Quantum bond vibrations in a C₁₈H₁₄⁻ skeleton with one seven-membered ring and two eight-membered rings

In a Su–Schrieffer–Heeger model without Coulomb terms, 19 π electrons in all, each of spin ½, move on 18 carbon atoms, bonded along 1–2–3–4–5–6–7–8–1, 3–18–17–16–15–14–4, 5–9–10–11–12–13–14. The one-electron matrix h has −t on each of the 20 bonds, and each t is the coordinate of its own untruncated oscillator, with the potential (t − 1)²/κ and the quantum ω. In units of an unstrained bond's hopping, κ = 0.8 and ω = 0.2. Enclose the ground energy E, counted from the free oscillators' zero-point energy.

Bounds are rounded outwards (lower ones down, upper ones up), and both terms of a bond's energy are rounded so as to lower it. The tables' gaps come from the printed numbers.

At t = 1, det(x + h) = (x⁸ + x⁷ − 7x⁶ − 6x⁵ + 15x⁴ + 10x³ − 10x² − 4x + 1)(x¹⁰ − x⁹ − 12x⁸ + 11x⁷ + 48x⁶ − 38x⁵ − 75x⁴ + 44x³ + 37x² − 6x − 1). The occupied Hückel levels are −2.401, −1.866, −1.865, −1.521, −1.478, −1.387, −0.891, −0.238, −0.185, 0.107, the last singly, which before rounding give −23.556. A Lewis structure that doubles 1–2, 3–4, 5–6, 7–8, 9–10, 11–12, 13–14, 15–16, at t = 1.8, gives E ≤ −8·2.8 = −22.4.

At any geometry the electrons' energy is at least −tr|X| + μ, with X = h − μ, and tr|X| ≤ tr(A + XA⁻¹X)/2 for every matrix A > 0. That is quadratic in the t's, so H lies above a set of softened harmonic oscillators. For μ = 0 and a diagonal A, each atom adds −A/2. A bond gains −ct², with c the mean of 1/A on its two atoms, and its ground energy is −c/(1 − κc) + (ω/2)(√(1 − κc) − 1).
A = 2.3, as in McClelland's bound, gives E ≥ −18·1.15 − 20(0.6667 + 0.0193) = −34.42. Better, take A = 2.2 on the 14 atoms with two bonds and 2.6 on the four atoms with three bonds:
eleven bonds of type 2–2: c = 5/11, 1 − κc = 7/11, energy −0.7143 − 0.0203
six bonds of type 2–3: c = 60/143, 1 − κc = 95/143, energy −0.6316 − 0.0185
three bonds of type 3–3: c = 5/13, 1 − κc = 9/13, energy −0.5556 − 0.0168
So E ≥ −(14·2.2 + 4·2.6)/2 − 11·0.7346 − 6·0.6501 − 3·0.5724 = −34.2984.

From above, relaxing the bonds to t = 1 + κp, with p the bond order, moves the levels to −3.44, −2.78, −2.78, −2.25, −2.18, −2.05, −1.38, −0.35, −0.32, 0.19, at an elastic cost of 5.655. From the unrounded levels, that determinant gives E ≤ −29.194, and mixing in states with one phonon and one electron–hole pair gives E ≤ −29.356 (40 ms). The tables give upper minus lower bound relative to the upper bound's gain over Hückel, here 5.800. The choice A = |X|, with μ at the Fermi level, makes the inequality exact at one geometry, but here μ lies on the half-filled level, so |X| is singular. The first two rows are worked above, and the last bound is a separate certificate with a full matrix A.
A | E ≥ | gap
a number | −34.42 | 87%
by number of bonds | −34.2984 | 85%
optimized (20 ms) | −30.206 | 15%

The optimized A leaves frequencies of 0.40 to 0.83 times ω. Against the determinant it loses 1.012, 26% of that in the potential's minimum and 74% in zero-point energy, while the phonon admixture gains 0.162. Uncertified:
bonds | relaxed t | mean t in the lower bound
1–2, 12–13 | 1.53 | 1.51
1–8, 11–12 | 1.50 | 1.49
2–3, 13–14 | 1.44 | 1.43
3–4, 4–14 | 1.40 | 1.38
3–18, 14–15 | 1.40 | 1.41
4–5 | 1.33 | 1.36
5–6, 5–9 | 1.45 | 1.42
6–7, 9–10 | 1.53 | 1.53
7–8, 10–11 | 1.49 | 1.47
15–16, 17–18 | 1.60 | 1.57
16–17 | 1.42 | 1.43

one change | range of relaxed t | E ≥, optimized A | E ≤ | gap
ω = 0.03 | as above | −29.501 | −29.222 | 4.9%
ω = 0.3 | as above | −30.564 | −29.422 | 19%
ω = 0.5 | as above | −31.220 | −29.535 | 28%
ω = 1 | as above | −32.665 | −29.753 | 47%
κ = 0.1 | 1.04 to 1.07 | −24.469 | −24.288 | 25%
κ = 0.2 | 1.09 to 1.14 | −25.313 | −25.017 | 20%
κ = 0.3 | 1.13 to 1.21 | −26.143 | −25.744 | 18%
κ = 1.2 | 1.46 to 1.94 | −33.432 | −32.236 | 14%
κ = 1.5 | 1.57 to 2.27 | −35.873 | −34.414 | 13%